Entropy of a five-state model with exclusions on the square lattice

Each site of the infinite square lattice is in one of the states a, b, c, d, e. Nearest neighbours may not form the pairs cc, dd or ee, in either order. All allowed configurations have weight 1. Bound κ = lim Z^(1/N), where Z sums these weights on a rectangle of N sites with free boundaries. The entropy per site is ln κ.

Bounds are rounded outwards (lower ones down, upper ones up), and the gaps between them come from the printed numbers.

Let λₙ and μₙ be the growth factors of Z per row on an open strip and on a cylinder, with rows of n sites. Building Z column by column instead uses a matrix S that is symmetric, because the weights are mirror symmetric. Rayleigh's principle for S, with half of a strip as trial vector, gives κ^(n−m) ≥ λₙ/λₘ for odd m < n, and tr Sⁿ gives κⁿ ≤ μₙ for even n (Calkin–Wilf).

Each growth factor is the top eigenvalue of a transfer matrix T. Rows equivalent under spatial symmetry, exchanging d with e, exchanging c with d or exchanging a with b form one class, as do those joined by a slash, which continue alike. Entry (i, j) sums the weights of all rows of class j that can follow one of class i. Rows that are forbidden, or that nothing can follow, are left out.

Strip of 1, on a, c: T = [2 3; 2 2], so λ₁ = 2 + √6 ≈ 4.4495.
Strip of 2, on aa/ab, ac, cd: T = [4 12 6; 4 10 4; 4 8 3] has the characteristic factor x³ − 17x² − 22x + 8, so λ₂ ≈ 18.186. Closing it changes nothing, so μ₂ = λ₂.
Strip of 3, on aaa/aab/aba, aac/abc, aca/acb, acd, cac, cad, cdc, cde: T = [8 24 12 24 6 12 6 6; 8 20 12 20 4 8 4 4; 8 24 8 16 6 12 4 4; 8 20 8 14 4 8 3 3; 8 16 12 16 4 4 4 2; 8 16 12 16 2 6 2 3; 8 16 8 12 4 4 3 2; 8 16 8 12 2 6 2 2] maps (45, 37, 38, 32, 31, 31, 27, 27) to (3354, 2784, 2838, 2386, 2330, 2303, 2023, 1996), so 1996/27 ≤ λ₃ ≤ 2784/37. Numerically, λ₃ ≈ 74.762.
Cylinder of 3, on aaa/aab, aac/abc, acd, cde: T = [8 36 36 6; 8 32 28 4; 8 28 22 3; 8 24 18 2] maps (40, 34, 29, 25) to (2738, 2320, 1985, 1708), so 2320/34 ≤ μ₃ ≤ 2738/40. Numerically, μ₃ ≈ 68.343.
Strip of 4, on aaaa/aaab/aaba/aabb/abab/abba, aaac/aabc/abac/abbc, aaca/aacb/abca/abcb, aacd/abcd, acac/acbc, acad/acbd, acda/acdb, acdc, acde, caac/cabc, caad/cabd, cacd, cadc, cade, cdcd, cdce, cdec: T = [16 48 48 48 24 48 24 24 24 12 24 24 24 24 6 12 6; 16 40 48 40 20 40 24 20 20 8 16 16 16 16 4 8 4; 16 48 40 40 20 40 16 16 16 12 24 20 20 20 4 8 4; 16 40 40 36 16 32 16 14 14 8 16 14 14 14 3 6 3; 16 40 40 32 20 32 16 16 12 8 16 16 12 12 4 6 2; 16 40 40 32 16 36 16 12 14 8 16 12 14 14 2 5 3; 16 48 32 32 16 32 12 12 12 12 24 16 16 16 3 6 3; 16 40 32 28 16 24 12 12 10 8 16 14 10 10 3 5 2; 16 40 32 28 12 28 12 10 10 8 16 10 12 12 2 4 2; 16 32 48 32 16 32 24 16 16 8 8 8 16 8 2 4 4; 16 32 48 32 16 32 24 16 16 4 12 12 8 12 3 6 2; 16 32 40 28 16 24 16 14 10 4 12 12 6 10 3 5 1; 16 32 40 28 12 28 16 10 12 8 8 6 14 8 1 3 3; 16 32 40 28 12 28 16 10 12 4 12 10 8 10 2 4 2; 16 32 32 24 16 16 12 12 8 4 12 12 4 8 3 4 1; 16 32 32 24 12 20 12 10 8 4 12 10 6 8 2 4 1; 16 32 32 24 8 24 12 8 8 8 8 4 12 8 1 2 2] maps (10, 8, 8, 7, 7, 7, 7, 6, 6, 7, 7, 6, 6, 6, 5, 5, 5) to (3028, 2508, 2560, 2148, 2136, 2114, 2188, 1850, 1828, 2074, 2079, 1793, 1771, 1776, 1564, 1547, 1525), so 1771/6 ≤ λ₄ ≤ 2560/8. Numerically, λ₄ ≈ 307.23.
Cylinder of 4, on aaaa/aaab/aabb/abab, aaac/aabc/abac, aacd/abcd, acac/acbc, acad/acbd, acdc, acde, cdcd, cdce: T = [16 96 96 24 48 48 48 6 12; 16 88 80 20 40 36 36 4 8; 16 80 68 16 32 28 28 3 6; 16 80 64 20 32 32 24 4 6; 16 80 64 16 36 24 28 2 5; 16 72 56 16 24 26 20 3 5; 16 72 56 12 28 20 22 2 4; 16 64 48 16 16 24 16 3 4; 16 64 48 12 20 20 16 2 4] maps (51, 43, 37, 37, 36, 32, 31, 28, 27) to (14628, 12336, 10526, 10558, 10339, 9111, 8922, 7968, 7808), so 10526/37 ≤ μ₄ ≤ 7808/27. Numerically, μ₄ ≈ 286.16.

Each eigenvalue lies between a Rayleigh quotient and the largest ratio (Tv)ᵢ/vᵢ of a positive vector (Collatz–Wielandt), and what follows uses those enclosures unrounded, or the exact values. The table takes the best m, and gives the least gap so far in ln κ over the entropy, Δ ≈ 1.41 per site. The times at n = 3 and 5 include finding μₙ.
n | m | κ ≥ | κ ≤ | gap/Δ | time
2 | 1 | 4.0871 | 4.2645 | 3.0% | <0.01 s
3 | 1 | 4.0990 | – | 2.8% | 0.01 s
4 | 3 | 4.1094 | 4.1130 | 0.062% | 0.02 s
5 | 3 | 4.1095 | – | 0.060% | 0.1 s
6 | 5 | 4.10955 | 4.10968 | 0.0022% | 0.6 s
7 | 5 | 4.10955 | – | 0.0022% | 0.8 s
8 | 7 | 4.1095508 | 4.1095567 | 0.00010% | 23 s

Parity matters here: λ₃/λ₂ = 4.1111 exceeds κ and μ₃^(1/3) = 4.089 is below κ.

Altogether 1.4133137 ≤ ln κ ≤ 1.4133152. With activities exp(∓0.005) for state a, μ₈ gives κ ≤ 4.1037689 and κ ≤ 4.1153717. By convexity, with κ ≥ 4.1095508, its share ρ of the sites obeys 0.2815 ≤ ρ ≤ 0.2831.